Bounds on ground-state correlations in the Kondo lattice model on the dimerized chain at n = 5/8

Spin-½ electrons move on an infinite one-dimensional lattice with sites A and B in each cell. Each site i also has a localized spin ½, labelled i′. Each cell's bonds, with the far end's cell offset in brackets, are of two types:
  α (strong): A–B, with t = 1
  β (weak): B–A(1), with t = 0.3
Each site has two bonds.

  H = −Σ_bonds t T_ij + Σ_sites J_K S_i·S_i′,

with T_ij = Σ_σ (c†_iσ c_jσ + h.c.), n_i = n_i↑ + n_i↓ and S_i the spin at i. Here J_K = 4. There are n = 5/8 electrons per site, or 5/4 per cell, and e is the ground-state energy per site. What can be proved about ⟨S(A0)·S(A0′)⟩ and ⟨d(A0)⟩, with d_i = n_i↑ n_i↓, and about other local means, in any ground state averaged over the translations and point symmetries of H? Sites are named by position, so B1 is site B of cell 1.

Bounds and proved ranges are rounded outwards (lower ends down, upper ends up), and a tiny safety margin can shift even round values. Percentages and ratios come from the printed numbers.

Averaging also over spin rotations changes none of the means bounded here. The state's expectation values (moments) have the given density, and obey four more kinds of constraint. Minimizing and maximizing a mean over all symmetric moments that do so is a semidefinite program, whose dual certifies the range.

Positivity: ⟨O†O⟩ ≥ 0 for every O on one bond, and for all linear combinations of the following. Operators are taken from windows: those of radius 0 to 3, counted in bonds, around the site A0 hold 1, 3, 5 and 7 sites. The largest supplies c_i; {b_i, S_i′ c_i}. That of radius 1 supplies S_i; {n_i, n_i², S_i S_i′}; c_i c_i; c†_i c_j; c_i c_j; ñ_i c_j; S_i c_j; c†_i c_j c_j; S_i S_j; c†_i c_j c_k; S_i c_l; ñ_i c_l; S_i b_j. Here a pair i, j is a bond; a triple i, j, k is any three connected sites; l is two bonds from i; ñ_i = n_i − 1; b_iσ = (2n_i,−σ − 1)c_iσ. Adjoints and all spin components are included, and an index may be primed. These involve 724 moments and give e ≥ −2.1770.

Energy: a ground state lies below every trial state. Uncorrelated sites, filled at random so as to minimize just the on-site terms, have energy −1.875. A Fermi sea among frozen local spins in a quadrupled cell (hardly any net spin, densities that differ by up to 0.48 on equivalent sites) gives e ≤ −1.1243. Matrix-product states of bond dimension 16 and 40 give e ≤ −2.1632 and −2.1636, the last with Sᶻ = 3/8 per cell. So the moments' energy is held below −2.1636.

Stationarity: ⟨[H, O]⟩ = 0 for every number-conserving O. A search among O of low degree gave 33 independent equations with no new moments, raising the bound to −2.1755.

Stability: the state is a ground state of H − μN for some chemical potential μ, so ⟨O†[H − μN, O]⟩ ≥ 0. This is imposed for linear combinations of one-site operators from the window of radius 1. Since μ is unknown, they have to conserve N. For Hermitian O it is the sum rule ⟨[O, [H, O]]⟩ ≥ 0, and with X_ij = Σ_σ (c†_iσ c_jσ + h.c.) n_i,−σ:
  O = n(A1) gives ⟨T(A1,B1)⟩ + 0.3⟨T(B0,A1)⟩ ≥ 0;
  O = d(A1) gives ⟨X(A1,B1)⟩ + 0.3⟨X(B0,A1)⟩ ≥ 0;
  O = Sᶻ(A1) gives −(8/3)⟨S(A1)·S(A1′)⟩ + 0.25⟨T(A1,B1)⟩ + 0.075⟨T(B0,A1)⟩ ≥ 0.

The table has the proved ranges as constraints are added, and then as some are weakened again.
constraints | ⟨S(A0)·S(A0′)⟩ | ⟨d(A0)⟩ | seconds
single bonds and energy | −0.4678 to −0.3849 | 0.0000 to 0.0344 | 0.1
positivity and energy | −0.4631 to −0.4348 | 0.0000 to 0.0107 | 2
+ stationarity | −0.4538 to −0.4469 | 0.0025 to 0.0063 | 2
+ stability | −0.4538 to −0.4469 | 0.0025 to 0.0063 | 3
all four, with the mean-field ceiling −1.1243 | −0.4562 to −0.1900 | 0.0019 to 0.1675 | 3
no energy ceiling | −0.4562 to 0.0001 | 0.0019 to 0.3126 | 2
no energy ceiling and no stability | −0.4562 to 0.1563 | 0.0000 to 0.3126 | 2
For ⟨S(A0)·S(A0′)⟩, stationarity narrows the range by 76%. With no ceiling it is 66 times as wide, and there stability cuts 26% of the range. For ⟨d(A0)⟩, stationarity narrows the range by 64%. With no ceiling it is 82 times as wide.

With all constraints, and P_ij = c†_i↑ c†_i↓ c_j↓ c_j↑ + h.c., the proved ranges are these, beside uncertified values.
mean | bonds apart | proved range | best trial state | mean field
⟨d(A0)⟩ | 0 | 0.0025 to 0.0063 | 0.0036 | 0.0337
⟨T(A0,B0)⟩ | 1 | 0.594 to 0.656 | 0.638 | 1.090
⟨T(B0,A1)⟩ | 1 | 0.199 to 0.387 | 0.240 | 0.274
⟨T(B0,B1)⟩ | 2 | −0.191 to −0.029 | −0.077 | 0.123
⟨S(A0)·S(A0′)⟩ | 0 | −0.4538 to −0.4469 | −0.4521 | −0.1345
⟨S(B0)·S(A1)⟩ | 1 | −0.018 to 0.015 | 0.001 | −0.057
⟨S(A0′)·S(B0′)⟩ | 1 | 0.041 to 0.093 | 0.084 | 0.125
⟨S(A0)·S(B0)⟩ | 1 | −0.0114 to −0.0018 | −0.0067 | −0.0772
⟨S(B0′)·S(A1′)⟩ | 1 | −0.156 to 0.092 | 0.054 | −0.168
⟨S(B0)·S(B1)⟩ | 2 | −0.036 to 0.033 | 0.001 | −0.018
⟨S(B0′)·S(B1′)⟩ | 2 | −0.239 to 0.196 | 0.045 | −0.068
⟨n(B0) n(A1)⟩ | 1 | 0.250 to 0.430 | 0.358 | 0.366
⟨n(A0) n(B0)⟩ | 1 | 0.237 to 0.283 | 0.250 | 0.192
⟨n(B0) n(B1)⟩ | 2 | 0.268 to 0.473 | 0.378 | 0.375
⟨P(B0,A1)⟩ | 1 | −0.009 to 0.011 | 0.0003 | 0.008
⟨P(A0,B0)⟩ | 1 | −0.001 to 0.012 | 0.006 | 0.063

The sign of the spin correlation is antiferromagnetic for ⟨S(A0)·S(A0′)⟩ and ⟨S(A0)·S(B0)⟩, and ferromagnetic for ⟨S(A0′)·S(B0′)⟩, and left open for ⟨S(B0)·S(A1)⟩, ⟨S(B0′)·S(A1′)⟩, ⟨S(B0)·S(B1)⟩ and ⟨S(B0′)·S(B1′)⟩. The ranges prove, for instance, ⟨T(A0,B0)⟩ > ⟨T(B0,A1)⟩, ⟨S(A0′)·S(B0′)⟩ > ⟨S(B0)·S(A1)⟩ and ⟨S(A0′)·S(B0′)⟩ > ⟨S(A0)·S(B0)⟩. They exclude the mean-field value of 10 of these means. The energy itself is known to 4.1% of the 0.2886 gained over the uncorrelated sites: −2.1755 ≤ e ≤ −2.1636.